He₂³⁺ at a bond length of 0.4 in a spheroidal cavity: finding a lower bound with a short, complete proof

An electron moves around two fixed nuclei on the z axis: A, of charge 2, at z = −0.2, and B, of charge 2, at z = 0.2. Its distances are a from A and b from B. A hard wall confines it to a + b ≤ 1.6. E is the ground-state energy. In atomic units, without the constant Coulomb energy between A and B,
  H = −∇²/2 + V, with V = −2/a − 2/b.
A large variational calculation gives a computed E, which guides the searches but is not used in the proofs. The task is to prove a lower bound without a basis set, and to find an upper bound.

Use the prolate spheroidal coordinates λ = 5(a + b)/2 and μ = 5(a − b)/2, and let p = λ² − μ², so that 1 ≤ λ ≤ 4, −1 ≤ μ ≤ 1 and V = −20λ/p. The lowest state is unique and has no nodes, so it is a function of λ and μ that is even in μ. With Δ = ∇²,
  |∇λ|² = 25(λ² − 1)/p, |∇μ|² = 25(1 − μ²)/p, ∇λ·∇μ = 0, Δλ = 50λ/p, Δμ = −50μ/p.

The local energy of φ = exp(−S) is
  W = Hφ/φ = V + ΔS/2 − |∇S|²/2.
For any state ψ of this form, integration by parts gives ⟨ψ|H − W|ψ⟩ = ∫|∇ψ − ψ∇φ/φ|²/2 ≥ 0, so E ≥ inf W (Barta's inequality). Here S must be finite inside the region. It may have cusps, but no kink across a surface, which would add a delta function to W. To be checked by hand, the proof must be short, so allow at most 30 terms in the numerator of W minus a constant, as one fraction in λ and μ. Limits are for ε → 0⁺. Proved bounds are rounded outwards.

A beam search adds simple terms to S one at a time, within that limit, with constants sized from the variational calculation. At each step it keeps up to three forms of S, judged by their gap to the computed E and the length of the numerator, and in all it tries about 80. The steps below retrace the winning form, and show in hindsight that all but the last fall short of the final bound. Each new term is compared with others that are picked afterwards, from those that do clearly worse, or from the best few of those that are too long for the search.

Start with S = αλ + β ln(4 − λ), for which
  W = 5(5α − 4)λ/p − 25βλ/(p(4 − λ)) − 25β(λ² − 1)/(2p(4 − λ)²) − 25(α − β/(4 − λ))²(λ² − 1)/(2p).
A search over simple configurations finds a few that bound inf W from above.
  At λ = 1 + ε, μ = 1 (at B), εW tends to C₁ = 25α/2 − 25β/6 − 10, which must not be negative.
  At λ = 3, μ = 0.5 (0.50 from B), W is W₁ = −80α²/7 + 160αβ/7 − 80β²/7 + 60α/7 − 20β − 48/7.
So inf W ≤ W₁ + 48C₁/35 = −80α²/7 + 160αβ/7 − 80β²/7 + 180α/7 − 180β/7 − 144/7 = −171/28 − 5(8α − 8β − 9)²/28. Whatever the coefficients, that is at most −6.1.

Some candidates for a term γf, with all the coefficients optimized (computed):
  f | terms in the numerator | best γ | inf W
  λ² | 10 | −0.023 | −6.26
  λμ² | 15 | −0.097 | −5.37
  ln(3 + μ) + ln(3 − μ) | 18 | 0.54 | −4.52
  μ²/(0.5 + μ²) | 28 | −0.097 | −5.94
The winning form has f = ln(3 + μ) + ln(3 − μ), for which Δf = (−50μ/(3 + μ) − 25(1 − μ²)/(3 + μ)² + 50μ/(3 − μ) − 25(1 − μ²)/(3 − μ)²)/p, so that S = αλ + β ln(4 − λ) + γ(ln(3 + μ) + ln(3 − μ)) and
  W = 5(5α − 4)λ/p − 25γμ/(p(3 + μ)) − 25γ(1 − μ²)/(2p(3 + μ)²) + 25γμ/(p(3 − μ)) − 25γ(1 − μ²)/(2p(3 − μ)²) − 25βλ/(p(4 − λ)) − 25β(λ² − 1)/(2p(4 − λ)²) − 25(α − β/(4 − λ))²(λ² − 1)/(2p) − 25(1 − μ²)(γ/(3 + μ) − γ/(3 − μ))²/(2p).
A search over simple configurations finds a few that bound inf W from above.
  At λ = 1, μ = 2/3 (between A and B, 0.067 from B), W is W₁ = −1800γ²/5929 + 45α − 15β + 8595γ/5929 − 36.
  At λ = 1.5, μ = 0.5 (0.20 from B), W is W₂ = −125α²/16 + 25αβ/4 − 5β²/4 − 3γ²/49 + 75α/4 − 35β/4 − 41γ/98 − 15.
  At λ = 3, μ = 2/3 (0.47 from B), W is W₃ = −900α²/77 + 1800αβ/77 − 900β²/77 − 9000γ²/456533 + 675α/77 − 225β/11 + 42975γ/456533 − 540/77.
So inf W ≤ W₁/8 + 7W₂/16 + 7W₃/16 = −24025α²/2816 + 9125αβ/704 − 3985β²/704 − 76551γ²/1043504 + 12435α/704 − 10315β/704 + 82133γ/2087008 − 2487/176, which is concave. Whatever the coefficients, that is at most −4.46.

Some candidates for a term δf, with all the coefficients optimized (computed):
  f | terms in the numerator | best δ | inf W
  μ⁴ | 27 | 0.0044 | −4.471
  μ⁶ | 33 | 0.0025 | −4.488
  ln(6 − λ) | 26 | 0.38 | −4.436
  μ⁴/λ² | 46 | 0.0041 | −4.493
  λμ² | 25 | no gain (meaning under about 1% of what is left to gain)
  1/λ | 30 | no gain
The winning form has f = ln(6 − λ), for which Δf = (25(1 − λ²)/(6 − λ)² − 50λ/(6 − λ))/p, so that S = αλ + β ln(4 − λ) + γ(ln(3 + μ) + ln(3 − μ)) + δ ln(6 − λ) and
  W = 5(5α − 4)λ/p − 25γμ/(p(3 + μ)) − 25γ(1 − μ²)/(2p(3 + μ)²) + 25γμ/(p(3 − μ)) − 25γ(1 − μ²)/(2p(3 − μ)²) − 25βλ/(p(4 − λ)) − 25β(λ² − 1)/(2p(4 − λ)²) − 25δλ/(p(6 − λ)) − 25δ(λ² − 1)/(2p(6 − λ)²) − 25(α − β/(4 − λ) − δ/(6 − λ))²(λ² − 1)/(2p) − 25(1 − μ²)(γ/(3 + μ) − γ/(3 − μ))²/(2p).

Some candidates for a term ηf, with all the coefficients optimized (computed):
  f | terms in the numerator | best η | inf W
  ln(λ) | 32 | −0.026 | −4.405
  ln(1 + λ) | 30 | −0.074 | −4.413
The winning form has f = ln(1 + λ), for which Δf = 25/(λ² − μ²), so that S = αλ + β ln(4 − λ) + γ(ln(3 + μ) + ln(3 − μ)) + δ ln(6 − λ) + η ln(1 + λ).
The optimum has α ≈ 0.494, β ≈ −1.00, γ ≈ 0.524, δ ≈ 0.503 and η ≈ −0.0741. To leave room to round the coefficients, aim for E ≥ −4.42.

Round the coefficients to fractions one at a time, optimizing the rest again. Repeat with larger denominators, and keep the shortest proof found. With S = 0.5λ − ln(4 − λ) + 0.52(ln(3 + μ) + ln(3 − μ)) + 0.52 ln(6 − λ) − 0.08 ln(1 + λ),
  p(V + 4.42) = 4.42λ² − 20λ − 4.42μ²
  pΔS/2 = 12.5λ − 2λ/(1 + λ) + (λ² − 1)/(1 + λ)² + 25λ/(4 − λ) + 12.5(λ² − 1)/(4 − λ)² − 13λ/(6 − λ) − 6.5(λ² − 1)/(6 − λ)² − 13μ/(3 + μ) − 6.5(1 − μ²)/(3 + μ)² + 13μ/(3 − μ) − 6.5(1 − μ²)/(3 − μ)²
  p|∇S|²/2 = 12.5(0.5 − 0.08/(1 + λ) + 1/(4 − λ) − 0.52/(6 − λ))²(λ² − 1) + 12.5(1 − μ²)(0.52/(3 + μ) − 0.52/(3 − μ))²
The variables separate, as p(W + 4.42) = F + G with
  F = −7.5λ + 4.42λ² − 2λ/(1 + λ) + (λ² − 1)/(1 + λ)² + 25λ/(4 − λ) + 12.5(λ² − 1)/(4 − λ)² − 13λ/(6 − λ) − 6.5(λ² − 1)/(6 − λ)² − 12.5(0.5 − 0.08/(1 + λ) + 1/(4 − λ) − 0.52/(6 − λ))²(λ² − 1)
  G = −4.42μ² − 13μ/(3 + μ) − 6.5(1 − μ²)/(3 + μ)² + 13μ/(3 − μ) − 6.5(1 − μ²)/(3 − μ)² − 12.5(1 − μ²)(0.52/(3 + μ) − 0.52/(3 − μ))²
Numerically, F is lowest near λ = 2.73, at 1.607, and G near μ = 0.63, at −1.594. As p > 0, it is enough to prove F ≥ 1.6 and G ≥ −1.6.
Clearing the denominators of F,
  N = 200(1 + λ)(4 − λ)(6 − λ)²(F − 1.6) = 30320 − 41500λ − 6108λ² + 34395λ³ − 19233λ⁴ + 3985λ⁵ − 259λ⁶
Put λ = 4 − 3v, with 0 ≤ v ≤ 1. Then
  N = 64000 − 439356v + 1044936v² − 884169v³ − 137133v⁴ + 542133v⁵ − 188811v⁶
    Its terms come closest to cancelling near v = 0.89, so try simple squares, including some that are small there, and choose among them by linear programming:
    = 648(18 − 63v + 49v²)²/7 + 2(1 − v²)(1385 + 13v)(3 − 10v + 7v²)² + 2267(1 − v²)(2 − 7v + 5v²)² + 80v³(3 − 4v²)² + 2v(1 − v²)(15 + 5v + 15v² + 23v³ + 5v⁴) + 62/7 + 8v + 9v² + 3v³ + 5v⁴ + v⁵ + 4v⁷
Clearing the denominators of G,
  M = 50(1.6 + G)(9 − μ²)² = 630 − 3117μ² + 4084μ⁴ − 221μ⁶
Using the symmetry, take 0 ≤ μ ≤ 1. Then rounding each coefficient down gives M ≥ R, where
  R = 630 − 3120μ² + 4080μ⁴ − 221μ⁶
    Its terms come closest to cancelling near μ² = 0.4, so try simple squares, including some that are small there, and choose among them by linear programming:
    = 150(2 − 5μ²)² + 101μ⁴(1 − μ²) + 30(1 − μ²)⁴ + 30μ⁴(1 − μ⁴) + 19μ⁴
In the final forms, every term is a product of squares and of factors that are nonnegative in the allowed ranges, so W ≥ −4.42 everywhere, and E ≥ −4.42.

For an upper bound, try ψ = P, with P equal to (4 − λ) times a polynomial. With the parameters optimized (computed), a constant polynomial gives −3.2609. Add up to three more terms, one at a time, for as long as each closes at least 5% of the gap to the computed E and leaves the working short.
For the first of them, seven candidates are tried. The best, and a few of those that do clearly worse, would give:
  λ²μ²: −3.4732
  λ²: −4.1226
  λ: −4.2813
  λμ²: −3.3420
  μ²: −3.2650
Keep λ.
The other six are tried for the next term, and are listed in the same way:
  λμ²: −4.2865
  μ⁴: −4.2879
  λ²: −4.3372
  μ²: −4.2898
Keep λ².
The other five are tried for the next term, and are listed in the same way:
  μ⁴: −4.3442
  λ³: −4.3378
  λμ²: −4.3426
  λ²μ²: −4.3395
  μ²: −4.3462
Keep μ².

Take S = 0 and P = (4 − λ)(61 − 19λ + 2λ² + 2μ²). By the variational principle E ≤ ⟨WP² + |∇P|²/2⟩/⟨P²⟩, where ⟨X⟩ is the mean of X over the allowed region. Here
  W = V + ΔS/2 − |∇S|²/2 = −20λ/p
  P² = 59536 − 66856λ + 31945λ² + 3904μ² − 8374λ³ − 3168λμ² + 1277λ⁴ + 980λ²μ² + 64μ⁴ − 108λ⁵ − 140λ³μ² − 32λμ⁴ + 4λ⁶ + 8λ⁴μ² + 4λ²μ⁴
  |∇P|²/2 = −25(18769 − 14796λ − 14209λ² + 292μ² + 14148λ³ − 88λμ² − 4524λ⁴ − 540λ²μ² + 260μ⁴ + 648λ⁵ + 216λ³μ² − 128λμ⁴ − 36λ⁶ − 24λ⁴μ² + 12λ²μ⁴)/(2p)
The volume element is proportional to λ² − μ², with μ from 0 to 1 and λ from 1 to 4. Every integrand is then a polynomial.
With the exact means, ⟨P²⟩ ≈ 1334.55 and ⟨WP² + |∇P|²/2⟩ ≈ −5800.15, which proves E ≤ −4.3461.

Together, −4.42 ≤ E ≤ −4.3461, a window of 0.0739.